19 strictly correlated electrons in a three-dimensional harmonic dot

In continuous three-dimensional space, 19 electrons have the angle-averaged density ρ of oscillator orbitals of unit length. By radial nodes and angular momentum, the occupations are 1 in (0, 0), 3 in (0, 1), 1 in (1, 0), 5 in (0, 2), 3 in (1, 1) and 6 in (0, 3). Pairs at distance d repel with w = 1/d. V is the least mean repulsion of any plan, a joint distribution of the 19 positions with density ρ.

Bounds on V are rounded outwards (lower ones down, upper ones up), and percentages come from the printed numbers unless stated otherwise.

A first bound uses only ∫r²ρ = 1·1.5 + 3·2.5 + 1·3.5 + 5·3.5 + 3·4.5 + 6·4.5 = 70.5. As Σ_{i<j} d² = 19Σ|r_i|² − |Σr_i|², the mean d² of the 171 pairs is at most (1/9)·70.5 ≈ 7.833, and since w is falling and convex in d², V is at least 171 times w at that d²: V ≥ 61.0.

Upper bounds. The mean number N(r) within r is 1, 2, … at r = 0.779, 0.993, 1.15, 1.29, 1.41, 1.52, 1.62, 1.71, 1.80, 1.88, 1.97, 2.05, 2.14, 2.23, 2.34, 2.46, 2.60, 2.82. Cut ρ into 1900 thin shells of equal weight, deal them into 100 equally likely configurations, optimize each one's angles and rotate it at random. Placing electrons at N(r) = t, 1 + t, 2 + t, … for 0 < t < 1 gives V ≤ 72.502, the zigzag t, 2 − t, 2 + t, 4 − t, 4 + t, … gives 72.457, and annealing the deal gives 72.437 (10 s).

Lower bounds. Suppose w ≥ g = u(r) + u(r′) + Σ_{l≤L} K_l(r, r′) P_l(cos θ) at all radii and mutual angles θ, where each kernel K_l is positive semidefinite. Summed over all pairs and self-pairs, its term is a sum of squared multipole moments, which average at least those of ρ (zero for l > 0). So V ≥ 18∫ρu + ½∬ρρK₀ − ½Σ∫ρK_l(r, r). A semidefinite program finds g in 20 radial splines, and interval arithmetic checks it everywhere, lowering it slightly where needed. Gaps to the best plan are relative to its repulsion:
L | unknowns | V ≥ | gap | time | g at r = r′ = 1.8
0 | 210 | 50.069 | 31% | 5 s | 0.278
1 | 420 | 66.402 | 8.3% | 7 s | 0.392 + 0.173 cos θ
2 | 630 | 70.095 | 3.2% | 8 s | 0.428 + 0.231 cos θ + 0.081 P₂
3 | 840 | 71.839 | 0.83% | 11 s | 0.455 + 0.283 cos θ + 0.142 P₂ + 0.055 P₃
4 | 1050 | 72.268 | 0.23% | 10 s | 0.467 + 0.307 cos θ + 0.174 P₂ + 0.082 P₃ + 0.026 P₄
6 | 1470 | 72.368 | 0.095% | 16 s | 0.474 + 0.322 cos θ + 0.196 P₂ + 0.102 P₃ + 0.042 P₄ + 0.011 P₅
8 | 1890 | 72.369 | 0.094% | 27 s | 0.474 + 0.323 cos θ + 0.196 P₂ + 0.102 P₃ + 0.042 P₄ + 0.011 P₅
Terms of g under 0.0005 in size are left out.

So 72.369 ≤ V ≤ 72.437. What follows is uncertified. In the best plan, multipole fluctuations account for 2% of the unrounded gap (l = 1), 6% (l = 2), 4% (l = 3), 5% (l = 4) and 3% (l = 5). The rest is any other l, w − g on the plan's pairs, and discretization.

The bound's derivative approximates the Kantorovich potential v = δV/δρ; a trap −v would balance the repulsion. The last three columns are averages over the best plan, for an electron at r and for the count within r:
r | N(r) | ρ | v − v(3.2) | r² × outward force | distance to nearest neighbour | count's variance
0.46 | 0.20 | 0.51 | 5.26 | 0.21 | 1.4 | 0.2
0.66 | 0.61 | 0.51 | 5.04 | 0.57 | 1.4 | 0.2
1.1 | 2.64 | 0.42 | 4.32 | 2.36 | 1.4 | 0.6
1.4 | 4.91 | 0.36 | 3.68 | 4.43 | 1.4 | 0.3
1.6 | 6.83 | 0.32 | 3.22 | 6.04 | 1.4 | 0.4
1.8 | 9.04 | 0.28 | 2.75 | 7.67 | 1.5 | 0.2
1.9 | 10.21 | 0.26 | 2.51 | 8.46 | 1.5 | 0.9
2.1 | 12.55 | 0.20 | 2.05 | 9.95 | 1.6 | 1.0
2.3 | 14.65 | 0.14 | 1.62 | 11.27 | 1.7 | 0.9
2.5 | 16.33 | 0.091 | 1.20 | 12.39 | 1.7 | 0.5
3 | 18.49 | 0.018 | 0.306 | 14.32 | 1.9 | 0.3
3.2 | 18.78 | 0.0077 | 0 | 14.85 | 2.1 | 0.3

How closely the rounded series for g follow w at r = r′ = 1.8:
θ | w | L = 1 | L = 2 | L = 4 | L = 8
15° | 2.128 | 0.559 | 0.724 | 1.004 | 1.079
30° | 1.073 | 0.542 | 0.679 | 0.869 | 0.908
45° | 0.726 | 0.514 | 0.612 | 0.703 | 0.712
60° | 0.556 | 0.479 | 0.533 | 0.555 | 0.555
75° | 0.456 | 0.437 | 0.455 | 0.452 | 0.454
90° | 0.393 | 0.392 | 0.388 | 0.390 | 0.392
105° | 0.350 | 0.347 | 0.336 | 0.350 | 0.350
120° | 0.321 | 0.306 | 0.302 | 0.320 | 0.319
150° | 0.288 | 0.242 | 0.279 | 0.284 | 0.287
180° | 0.278 | 0.219 | 0.278 | 0.278 | 0.276

Each program's dual is a relaxed pair distribution. In any plan 19 + 2⟨Σ_{i<j} P_l(cos θ)⟩ is a mean square, but these distributions need to keep it nonnegative only for l ≤ L:
l | L = 1 | L = 2 | L = 4 | L = 8 | plan
1 | 0.3 | 0.02 | 0.1 | 0.1 | 0.1
2 | −148 | 1.4 | 0.2 | 0.2 | 0.3
3 | 46 | −146 | 4 | 4 | 3
4 | 138 | 138 | 2.5 | 4 | 3
5 | −13 | 11 | −49 | 1.3 | 1.2
6 | −73 | 109 | 113 | 28 | 28